Magnetization curves of an Ising model on the fcc lattice, with J₁, J₃, J₄ and J₅

The infinite fcc lattice consists of the integer points (x, y, z) with x + y + z even, with metric R² = x² + y² + z². Each site has a spin σ = ±1, and H = Σ J σᵢσⱼ, counting each pair once, with couplings labelled by symmetry class.

class | R² | example | pairs per site
1 | 2 | (0,0,0) to (1,1,0) | 6
3 | 6 | (0,0,0) to (2,1,1) | 12
4 | 8 | (0,0,0) to (2,2,0) | 6
5 | 10 | (0,0,0) to (3,1,0) | 12

Bound the least energy per site E₀ at each magnetization M from 0 to 1/2, for (J₁, J₃, J₄, J₅) = (6, 3, 1, 1) and (5, 1, 2, 2).

With spatial averages M = ⟨σ⟩ and C = ⟨σᵢσⱼ⟩, the energy per site is E = 6J₁C₁ + 12J₃C₃ + 6J₄C₄ + 12J₅C₅. An inequality that holds in every state of a small cluster can be averaged over all the cluster's symmetry images. That makes it a linear constraint on these moments in any configuration, periodic or not. Below, a, b, c, … are the values on a cluster's sites, in order, and brackets give the classes of their pairs. Coexisting domains of two structures attain the chord between their points (M, E). Kanamori's method proves a chord to be E₀ by writing E minus the chord as a sum of nonnegative terms.

For (6, 3, 1, 1), E = 36C₁ + 36C₃ + 6C₄ + 12C₅. A search of periodic cells suggests these structures, with moments (M, C₁, C₃, C₄, C₅):
I: σ = −1 only where y ≡ 0 mod 2 (2-site cell, L1₀ order); (0, −1/3, −1/3, 1, −1/3); E = −22
II: σ = −1 only where 3y + 2z ≡ 0, 2, 4, 6, 8 mod 12 (12-site cell); (1/6, −2/9, −2/9, 2/3, −2/9); E = −44/3
III: σ = −1 only at (0,0,0), (1,1,0), (1,3,0), (1,1,2), (1,3,2), (1,2,3), (1,1,4), (1,3,4), with periods (2,0,0), (0,4,0), (0,0,6) (24-site cell); (1/3, −1/9, −1/9, 2/3, −1/9); E = −16/3
IV: σ = −1 only at (0,0,0), with periods (2,0,0), (0,2,0), (0,0,2) (4-site cell, L1₂ order); (1/2, 0, 0, 1, 0); E = 6

On the tetrahedron a (0,0,0), b (3,1,0), c (3,0,1), d (0,1,1) [ad, bc in class 1; ab, ac, bd, cd in 5], ⟨(a+b+c+d−1)²⟩ = 5 − 8M + 4C₁ + 8C₅ ≥ 1, as the sum is odd, so L₁ = 1 − 2M + C₁ + 2C₅ ≥ 0.
On the tetrahedron a (0,−1,−1), b (2,0,0), c (1,1,0), d (1,0,1) [bc, bd, cd in 1; ab, ac, ad in 3], ⟨(a+b+c+d−1)²⟩ = 5 − 8M + 6C₁ + 6C₃ ≥ 1, so L₂ = 2 − 4M + 3C₁ + 3C₃ ≥ 0.
On a (1,0,−1), b (0,1,−1), c (1,−1,0), d (2,0,0), e (−1,1,0), f (0,2,0), g (0,−1,1), k (−1,0,1), l (2,1,1), m (1,2,1), o (0,0,2), p (1,1,2) [ab, ac, ad, be, bf, cd, cg, dl, ef, ek, fm, gk, go, ko, lm, lp, mp, op in 1; ae, af, ag, al, bc, bd, bk, bm, ck, cl, co, dg, dm, dp, eg, em, eo, fk, fl, fp, gp, kp, lo, mo in 3; ak, am, bg, bl, ce, cp, df, do, ep, fo, gl, km in 4; ao, ap, bo, bp, cf, cm, de, dk, el, fg, gm, kl in 5], ⟨(a+b+c+d+e+f+g+k+l+m+o+p−1)²⟩ = 13 − 24M + 36C₁ + 48C₃ + 24C₄ + 24C₅ ≥ 1, so L₃ = 1 − 2M + 3C₁ + 4C₃ + 2C₄ + 2C₅ ≥ 0.
Chord I–II is exact, as E − (44M − 22) = 3L₁ + 8L₂ + 3L₃ ≥ 0.
On the sites of L₃, ⟨(a+b+c+d+e+f+g+k+l+m+o+p−3)²⟩ = 21 − 72M + 36C₁ + 48C₃ + 24C₄ + 24C₅ ≥ 1, so L₄ = 5 − 18M + 9C₁ + 12C₃ + 6C₄ + 6C₅ ≥ 0.
Chord II–III is exact, as E − (56M − 24) = 3L₁ + 8L₂ + L₄ ≥ 0.
On the sites of L₃, ⟨(a+b+c+d+e+f+g+k+l+m+o+p−5)²⟩ = 37 − 120M + 36C₁ + 48C₃ + 24C₄ + 24C₅ ≥ 1, so L₅ = 3 − 10M + 3C₁ + 4C₃ + 2C₄ + 2C₅ ≥ 0.
Chord III–IV is exact, as E − (68M − 28) = 3L₁ + 8L₂ + 3L₅ ≥ 0.

So in a field, with energy E − hM, M = 0 for 0 < h < 44, M = 1/6 for 44 < h < 56 and M = 1/3 for 56 < h < 68. A linear program at fixed M also bounds E₀, starting from the range that the one-site moment leaves each term alone (Fréchet's inequalities). The table gives its bound at the M of I, II, III and IV as larger clusters are admitted, and the worst gap there, relative to the 22 by which I beats a random arrangement with the same M, which has E = 0.

M | 0 | 1/6 | 1/3 | 1/2 | gap
each term alone (Fréchet) | −90 | −60 | −30 | 0 | 309%
plus L on ≤ 4 sites | −38 | −76/3 | −38/3 | 0 | 73%
plus L on ≤ 12 sites | −22 | −44/3 | −16/3 | 6 | 0

For (5, 1, 2, 2), E = 30C₁ + 12C₃ + 12C₄ + 24C₅. The candidates are:
V: σ = −1 only where 2x + z ≡ 0, 1 mod 4 (4-site cell, chalcopyrite-like order); (0, −1/3, 1/3, −1/3, −1/3); E = −18
VI: σ = −1 only where 3y + 2z ≡ 0, 1, 4, 5, 8 mod 12 (12-site cell); (1/6, −2/9, 2/9, −2/9, −2/9); E = −12
VII: σ = −1 only where 2y − z ≡ 0, 1, 4 mod 8 (8-site cell); (1/4, −1/6, 1/4, −1/6, −1/6); E = −8
VIII: σ = −1 only at (0,0,0), (1,3,0), (3,3,0), (0,1,1), (2,1,1), (0,0,2), (1,3,2), (3,3,2), (2,1,3), (1,2,3), (3,2,3), with periods (4,0,0), (0,4,0), (0,0,4) (32-site cell); (5/16, −1/8, 7/24, −1/8, −1/8); E = −19/4
IX: σ = −1 only where 2x + z ≡ 0 mod 4 (4-site cell, D0₂₂ order); (1/2, 0, 1/3, 1/3, 0); E = 8

On the regular tetrahedron a (0,0,0), b (2,2,0), c (2,0,2), d (0,2,2) [all pairs in class 4], ⟨(a+b+c+d−1)²⟩ = 5 − 8M + 12C₄ ≥ 1, so L₆ = 1 − 2M + 3C₄ ≥ 0.
On the regular tetrahedron a (0,0,0), b (1,1,0), c (1,0,1), d (0,1,1) [all pairs in class 1], ⟨(a+b+c+d−1)²⟩ = 5 − 8M + 12C₁ ≥ 1, so L₇ = 1 − 2M + 3C₁ ≥ 0.
Chord V–VI is exact, as E − (36M − 18) = 9L₁ + 3L₃ + 2L₆ + 4L₇ ≥ 0.
Chord VI–VII is exact, as E − (48M − 20) = 9L₁ + L₄ + 2L₆ + 4L₇ ≥ 0.
On a (1,0,−1), b (0,1,−1), c (1,−1,0), d (0,0,0), e (2,0,0), f (−1,1,0), g (1,1,0), k (0,2,0), l (0,−1,1), m (−1,0,1), o (1,0,1), p (0,1,1), r (2,1,1), s (1,2,1), t (0,0,2), u (1,1,2), add these lines, whose means follow the arrows:
  −4(d + g + o + p) − 6(a + b + c + e + f + k + l + m + r + s + t + u) → −88M
  ab + ac + ad + ae + ag + bd + bf + bg + bk + cd + ce + cl + co + df + dg + dl + dm + do + dp + eg + eo + er + fk + fm + fp + gk + go + gp + gr + gs + kp + ks + lm + lo + lt + mp + mt + op + or + ot + ou + ps + pt + pu + rs + ru + su + tu → 48C₁
  af + ak + al + ap + ar + bc + be + bm + bo + bs + cm + cp + cr + ct + dr + ds + du + el + ep + es + eu + fl + fo + fs + ft + gl + gm + gt + km + ko + kr + ku + lu + mu + rt + st → 36C₃
  2(am + as + bl + br + cf + cu + ek + et + fu + kt + lr + ms) → 24C₄
  at + au + bt + bu + ck + cs + ef + em + fr + kl + ls + mr → 12C₅
Over 2¹⁶ states the least sum is −28, so L₈ = 7 − 22M + 12C₁ + 9C₃ + 6C₄ + 3C₅ ≥ 0.
Chord VII–VIII is not proved: E − (52M − 106/5) = (48/5)L₁ + (2/5)L₄ + (8/5)L₆ + (12/5)L₇ + (4/5)L₈ ≥ 0 falls 1/5 short, at moments (3/10, −2/15, 4/15, −2/15, −2/15) for which no structure was found.
On a (1,−1,0), b (2,0,0), c (−1,1,0), d (0,2,0), e (0,−1,1), f (−1,0,1), g (2,1,1), k (1,2,1), l (1,−1,2), m (2,0,2), o (−1,1,2), p (0,2,2), add:
  −3(a + b + c + d + l + m + o + p) − 8(e + f + g + k) → −56M
  2(ae + bg + cf + dk + ef + el + fo + gk + gm + kp) + ab + cd + lm + op → 24C₁
  −2(am + bl + cp + do) → −8C₃
  2(eg + fk) + ac + bd + lo + mp → 8C₄
  4(ek + fg) + 2(ak + bf + cg + de + ep + fm + go + kl) + ad + bc + lp + mo → 28C₅
Over 2¹² states the least sum is −28, so L₉ = 7 − 14M + 6C₁ − 2C₃ + 2C₄ + 7C₅ ≥ 0.
Chord VIII–IX is not proved: E − (68M − 294/11) = 3L₁ + (24/11)L₅ + (7/11)L₇ + (8/11)L₈ + (18/11)L₉ ≥ 0 falls 8/11 short, at moments (4/11, −1/11, 10/33, −2/33, −1/11) for which no structure was found.
So M = 0 for 0 < h < 36 and M = 1/6 for 36 < h < 48. This leaves out the structures next to an unproved chord. At M = 0 the linear program's bound, with Fréchet's inequalities always kept, drops from −18 to −22 without L₁, −20 without L₃, −62/3 without L₆ and −398/17 without L₇. No other single L matters there.

The searches whose results were kept took 2 s.